Temple–Kato bounds from the top down for a hindered plane rotor

(a) A plane rotor has H = −d²/dθ² + V with V = −(1/5) cos 2θ + (1/20) cos 3θ, on 2π-periodic functions and in units of its rotational constant. E₀ < E₁ < … are its levels among states odd in θ. Starting from a crude lower bound on E₂, enclose E₁ and then E₀.
(b) As in (a), with V = −(1/2) cos 2θ + (1/20) cos 3θ.
(c) As in (a), with V = −cos 2θ + (1/20) cos 3θ.

Bounds are rounded outwards (lower ones down, upper ones up). Gaps and percentages come from the rounded numbers as printed.

(a) Writing ψ = f(θ) sin θ turns H into −∇² + V on f, where ∇²f = f″ + 2f′ cot θ, with weight sin²θ, and V gains the constant 1. With c = cos θ ∈ [−1, 1] and the constant 1 included, V = c³/5 − 2c²/5 − 3c/20 + 6/5.

Without V, level n is n(n + 2). Since
  V − 3/4 = c³/5 − 2c²/5 − 3c/20 + 9/20 = (1/5)(c + 1)(c − 3/2)² ≥ 0
min–max gives E₂ ≥ 8 + 3/4 = 35/4.

Write η for a state's mean energy and σ² for its variance. For χ = c, (H − 4)χ = c⁴/5 − 2c³/5 − 3c²/20 + c/5. Averaging over the normalized measure, ⟨cⁿ⁺²⟩/⟨cⁿ⟩ = (n + 1)/(n + 4) and odd moments vanish, so ⟨c²⟩ = 1/4, ⟨c⁴⟩ = 1/8, ⟨c⁶⟩ = 5/64 and ⟨c⁸⟩ = 7/128. Then
  ‖χ‖² = ⟨c²⟩ = 1/4
  (χ, (H − 4)χ) = ⟨c⁵/5 − 2c⁴/5 − 3c³/20 + c²/5⟩ = −1/20 + 1/20 = 0
  ‖(H − 4)χ‖² = ⟨c⁸/25 − 4c⁷/25 + c⁶/10 + c⁵/5 − 11c⁴/80 − 3c³/50 + c²/25⟩ = 7/3200 + 1/128 − 11/640 + 1/100 = 9/3200
so η₁ = 4 and σ₁² = (9/3200)/(1/4) = 9/800. As (H − E₁)(H − 35/4) ≥ 0, E₁ ≥ 4 − (9/800)/(35/4 − 4) = 15191/3800 > 3.9976.

Now E₁ ≥ 39/10 serves in Temple's inequality for the lowest level. For f = 1, (H − 6/5)f = c³/5 − 2c²/5 − 3c/20. With the same moments,
  (f, (H − 6/5)f) = ⟨c³/5 − 2c²/5 − 3c/20⟩ = −1/10
  ‖(H − 6/5)f‖² = ⟨c⁶/25 − 4c⁵/25 + c⁴/10 + 3c³/25 + 9c²/400⟩ = 1/320 + 1/80 + 9/1600 = 17/800
so η = 6/5 − 1/10 = 11/10 and σ² = 17/800 − (1/10)² = 9/800. Thus E₀ ≥ 11/10 − (9/800)/(39/10 − 11/10) = 491/448 > 1.0959.

Since E₀ ≤ 11/10, also (H − 11/10)(H − E₁) ≥ 0, and χ gives Kato's E₁ ≤ 4 + (9/800)/(4 − 11/10) = 9289/2320 < 4.0039.

So 1.0959 ≤ E₀ ≤ 1.1000, a gap of 0.30% of the height above the bottom of the well (1.35). Numerically (uncertified) E₀ ≈ 1.09848. On the same scale the lower bound misses it by 0.19%, and the upper by 0.11%. The interval 3.9976 ≤ E₁ ≤ 4.0039, around the numerical 3.99935, is 0.22% of the numerical spacing.

(b) With c = cos θ ∈ [−1, 1] and the constant 1 included, V = c³/5 − c² − 3c/20 + 3/2.

Without V, level n is n(n + 2). Since
  V − 9/20 = c³/5 − c² − 3c/20 + 21/20 = (c + 1)[(1 − c)(1 − c/5) + 1/20] ≥ 0
min–max gives E₂ ≥ 8 + 9/20 = 169/20 > 25/3.

For χ = c, (H − 4)χ = c⁴/5 − c³ − 3c²/20 + c/2. Averaging over the normalized measure, ⟨cⁿ⁺²⟩/⟨cⁿ⟩ = (n + 1)/(n + 4) and odd moments vanish, so ⟨c²⟩ = 1/4, ⟨c⁴⟩ = 1/8, ⟨c⁶⟩ = 5/64 and ⟨c⁸⟩ = 7/128. Then
  ‖χ‖² = ⟨c²⟩ = 1/4
  (χ, (H − 4)χ) = ⟨c⁵/5 − c⁴ − 3c³/20 + c²/2⟩ = −1/8 + 1/8 = 0
  ‖(H − 4)χ‖² = ⟨c⁸/25 − 2c⁷/5 + 47c⁶/50 + c⁵/2 − 391c⁴/400 − 3c³/20 + c²/4⟩ = 7/3200 + 47/640 − 391/3200 + 1/16 = 51/3200
so η₁ = 4 and σ₁² = (51/3200)/(1/4) = 51/800. As (H − E₁)(H − 25/3) ≥ 0, E₁ ≥ 4 − (51/800)/(25/3 − 4) = 41447/10400 > 3.9852.

Now E₁ ≥ 39/10 serves in Temple's inequality for the lowest level. For f = 1, (H − 3/2)f = c³/5 − c² − 3c/20. With the same moments,
  (f, (H − 3/2)f) = ⟨c³/5 − c² − 3c/20⟩ = −1/4
  ‖(H − 3/2)f‖² = ⟨c⁶/25 − 2c⁵/5 + 47c⁴/50 + 3c³/10 + 9c²/400⟩ = 1/320 + 47/400 + 9/1600 = 101/800
so η = 3/2 − 1/4 = 5/4 and σ² = 101/800 − (1/4)² = 51/800. Thus E₀ ≥ 5/4 − (51/800)/(39/10 − 5/4) = 2599/2120 > 1.2259.

Since E₀ ≤ 5/4, also (H − 5/4)(H − E₁) ≥ 0, and χ gives Kato's E₁ ≤ 4 + (51/800)/(4 − 5/4) = 8851/2200 < 4.0232.

So 1.2259 ≤ E₀ ≤ 1.2500, a gap of 1.3% of the height above the bottom of the well (1.79). Numerically (uncertified) E₀ ≈ 1.24168. On the same scale the lower bound misses it by 0.88%, and the upper by 0.46%. The interval 3.9852 ≤ E₁ ≤ 4.0232, around the numerical 3.99498, is 1.4% of the numerical spacing.

(c) With c = cos θ ∈ [−1, 1] and the constant 1 included, V = c³/5 − 2c² − 3c/20 + 2.

Without V, level n is n(n + 2). Since
  V + 1/20 = c³/5 − 2c² − 3c/20 + 41/20 = (c + 1)[(1 − c)(2 − c/5) + 1/20] ≥ 0
min–max gives E₂ ≥ 8 − 1/20 = 159/20 > 31/4.

For χ = c, (H − 4)χ = c⁴/5 − 2c³ − 3c²/20 + c. Averaging over the normalized measure, ⟨cⁿ⁺²⟩/⟨cⁿ⟩ = (n + 1)/(n + 4) and odd moments vanish, so ⟨c²⟩ = 1/4, ⟨c⁴⟩ = 1/8, ⟨c⁶⟩ = 5/64 and ⟨c⁸⟩ = 7/128. Then
  ‖χ‖² = ⟨c²⟩ = 1/4
  (χ, (H − 4)χ) = ⟨c⁵/5 − 2c⁴ − 3c³/20 + c²⟩ = −1/4 + 1/4 = 0
  ‖(H − 4)χ‖² = ⟨c⁸/25 − 4c⁷/5 + 197c⁶/50 + c⁵ − 1591c⁴/400 − 3c³/10 + c²⟩ = 7/3200 + 197/640 − 1591/3200 + 1/4 = 201/3200
so η₁ = 4 and σ₁² = (201/3200)/(1/4) = 201/800. As (H − E₁)(H − 31/4) ≥ 0, E₁ ≥ 4 − (201/800)/(31/4 − 4) = 3933/1000 = 3.933.

Now E₁ ≥ 31/8 serves in Temple's inequality for the lowest level. For f = 1, (H − 2)f = c³/5 − 2c² − 3c/20. With the same moments,
  (f, (H − 2)f) = ⟨c³/5 − 2c² − 3c/20⟩ = −1/2
  ‖(H − 2)f‖² = ⟨c⁶/25 − 4c⁵/5 + 197c⁴/50 + 3c³/5 + 9c²/400⟩ = 1/320 + 197/400 + 9/1600 = 401/800
so η = 2 − 1/2 = 3/2 and σ² = 401/800 − (1/2)² = 201/800. Thus E₀ ≥ 3/2 − (201/800)/(31/8 − 3/2) = 2649/1900 > 1.394.

Since E₀ ≤ 3/2, also (H − 3/2)(H − E₁) ≥ 0, and χ gives Kato's E₁ ≤ 4 + (201/800)/(4 − 3/2) = 8201/2000 < 4.101.

So 1.394 ≤ E₀ ≤ 1.500, a gap of 4.2% of the height above the bottom of the well (2.52). Numerically (uncertified) E₀ ≈ 1.4665. On the same scale the lower bound misses it by 2.9%, and the upper by 1.3%. The interval 3.933 ≤ E₁ ≤ 4.101, around the numerical 3.9794, is 6.7% of the numerical spacing.